Handy–Bessis bounds for the potential 2x⁴ + 0.2x³ + 0.8x² on 0 < x < 2

A particle is held in 0 < x < 2 by hard walls, where ψ = 0. It has H = p² + V, with V = 2x⁴ + 0.2x³ + 0.8x² and ħ = 2m = 1. Bound the lowest level, E₀.

Bounds, including derived ones, are rounded outwards (lower ones down, upper ones up). Widths and widening factors come from the printed numbers.

The lowest state has no node, so μₜ = ∫xᵗψ dx are the moments of a positive measure. For a test function h, (H − E)h = R with
  R = −h″ + (2x⁴ + 0.2x³ + 0.8x² − E)h.
At E = E₀, ∫Rψ dx = −σ₋h(0) − σ₊h(2), where σ₋ = |ψ′| at x = 0 and σ₊ = |ψ′| at x = 2. Taking h = xᵗ gives
  2μₜ₊₄ + 0.2μₜ₊₃ + 0.8μₜ₊₂ − Eμₜ − t(t − 1)μₜ₋₂ + σ₋δₜ₀ + σ₊·2ᵗ = 0
With μ₀ = 1, in terms of E, μ₁, μ₂, μ₃, μ₄ and μ₅,
  σ₊ = 0.5Eμ₁ − 0.4μ₃ − 0.1μ₄ − μ₅
  σ₋ = E − 0.5Eμ₁ − 0.8μ₂ + 0.2μ₃ − 1.9μ₄ + μ₅
  μ₆ = 1 − Eμ₁ + 0.5Eμ₂ + 0.8μ₃ − 0.2μ₄ + 1.9μ₅
  μ₇ = −0.1 + 3μ₁ − 1.9Eμ₁ − 0.05Eμ₂ + 1.52μ₃ + 0.5Eμ₃ + 0.42μ₄ + 3.41μ₅

Their Hankel matrix must be positive, also when weighted by 2x − x². For instance,
  μ₄μ₆ − μ₅² = μ₄ − Eμ₁μ₄ + 0.5Eμ₂μ₄ + 0.8μ₃μ₄ − 0.2μ₄² + 1.9μ₄μ₅ − μ₅² ≥ 0
Where that fails, some h has R > 0 and is not negative at a wall, which the integral above forbids at E₀. At E = 2,
  h = −x² + 2x + 0.2
  h″ = −2
  R = −2x⁶ + 3.8x⁵ + 1.64x³ + 2.16x² − 4x + 1.6
R is positive for 0 < x < 2, with minimum 0.43 at x ≈ 0.486. As h > 0 too, the local energy E + R/h exceeds E, and E₀ > 2 (Barta).
At E = 5.2,
  h = −x⁶ + 3x⁵ + 2x⁴ − 10.4x³ − 0.5x² + 10.7x + 0.04
  h″ = −30x⁴ + 60x³ + 24x² − 62.4x − 1
  R = −2x¹⁰ + 5.8x⁹ + 3.8x⁸ − 18x⁷ + 3.72x⁶ − 2.62x⁵ + 21.42x⁴ + 2.648x³ − 21.368x² + 6.76x + 0.792
R is positive for 0 < x < 2, with minimum 0.0090 at x ≈ 0.676. Also h > 0, so E₀ > 5.2.
At E = 10,
  h = −x⁴ + 3x³ − x² − 2x + 0.05
  h″ = −12x² + 18x − 2
  R = −2x⁸ + 5.8x⁷ − 2.2x⁶ − 1.8x⁵ + 8.9x⁴ − 31.59x³ + 22.04x² + 2x + 1.5
R is positive for 0 < x < 2, with minimum 0.12 at x ≈ 1.32. Here h(0) = 0.05 and h(2) = 0.05, and h changes sign at x ≈ 0.0247 and 1.58. Kept only where h < 0, so that hR < 0, the test function is a trial state of energy below E, so E₀ < 10.
At E = 5.52,
  h = −x⁸ + 4x⁷ + 2x⁶ − 23.2x⁵ + 11.5x⁴ + 31.5x³ − 0.25x² − 38.275x + 0.001
  h″ = −56x⁶ + 168x⁵ + 60x⁴ − 464x³ + 138x² + 189x − 0.5
  R = −2x¹² + 7.8x¹¹ + 4x¹⁰ − 42.8x⁹ + 25.48x⁸ + 24.66x⁷ + 59.96x⁶ − 91.336x⁵ − 131.333x⁴ + 259.5002x³ − 136.6192x² + 22.278x + 0.49448
R is positive for 0 < x < 2, with minimum 0.0052 at x ≈ 0.491. Here h(0) = 0.001 and h(2) = 0.051, and h changes sign at x ≈ 2.61×10⁻⁵ and 1.98, so E₀ < 5.52.
The table has the best bounds found as more moments are used, each with an exactly checked h. Diagonalization guides the search for E. The interval's width is relative to the first excitation energy, E₁ − E₀ ≈ 10.7.

moments up to | matrix size | E₀ | width | seconds
x⁴ | 3 | ≥ −0.1 | — | 0.03
x⁶ | 4 | ≥ 2.9 | — | 0.04
x⁸ | 5 | [4.5, 8.8] | 0.40 | 0.06
x¹⁰ | 6 | [5.27, 5.82] | 0.051 | 0.07
x¹² | 7 | [5.438, 5.508] | 0.0065 | 0.08
x¹⁴ | 8 | [5.4789, 5.4842] | 5.0×10⁻⁴ | 0.1
x¹⁶ | 9 | [5.48064, 5.48111] | 4.4×10⁻⁵ | 0.1
x²⁰ | 11 | [5.4809312, 5.4809329] | 1.6×10⁻⁷ | 0.2

With moments up to x¹⁰: without the matrix weighted by 2x − x², only E₀ ≥ 1.2 is found. Leaving out the sign of σ₋ and σ₊ widens the interval to [5.27, 5.89], by a factor of 1.13.

Let E* be the lowest level for V = 2x⁴ + 0.2x³ + 0.4x². With test functions h,
  R = −h″ + (2x⁴ + 0.2x³ + 0.4x² − E)h
  2μₜ₊₄ + 0.2μₜ₊₃ + 0.4μₜ₊₂ − Eμₜ − t(t − 1)μₜ₋₂ + σ₋δₜ₀ + σ₊·2ᵗ = 0
  σ₊ = 0.5Eμ₁ − 0.2μ₃ − 0.1μ₄ − μ₅
  σ₋ = E − 0.5Eμ₁ − 0.4μ₂ − 1.9μ₄ + μ₅
  μ₆ = 1 − Eμ₁ + 0.5Eμ₂ + 0.4μ₃ + 1.9μ₅
At E = 5,
  h = −x⁶ + 3.3x⁵ + 0.5x⁴ − 8.4x³ − 0.2x² + 9.26x + 0.003
  h″ = −30x⁴ + 66x³ + 6x² − 50.4x − 0.4
  R = −2x¹⁰ + 6.4x⁹ + 1.26x⁸ − 15.38x⁷ + 3.12x⁶ − 1.38x⁵ + 29.278x⁴ − 20.2954x³ − 4.9988x² + 4.1x + 0.385
R is positive for 0 < x < 2, with minimum 0.012 at x ≈ 0.723. Also h > 0, so E* > 5.
At E = 5.7,
  h = x⁶ − 20x⁴ + 42x³ − 8x² − 23.8x + 0.05
  h″ = 30x⁴ − 240x² + 252x − 16
  R = 2x¹⁰ + 0.2x⁹ − 39.6x⁸ + 80x⁷ − 21.3x⁶ − 32.4x⁵ + 76.14x⁴ − 248.91x³ + 285.62x² − 116.34x + 15.715
R is positive for 0 < x < 2, with minimum 0.23 at x ≈ 1.12. Here h(0) = 0.05 and h(2) = 0.45, and h changes sign at x ≈ 0.00210 and 1.72, so E* < 5.7.
Moments up to x²⁰ put E* in [5.2152974, 5.2152993], and E* − E₀ in [−0.2656355, −0.2656319].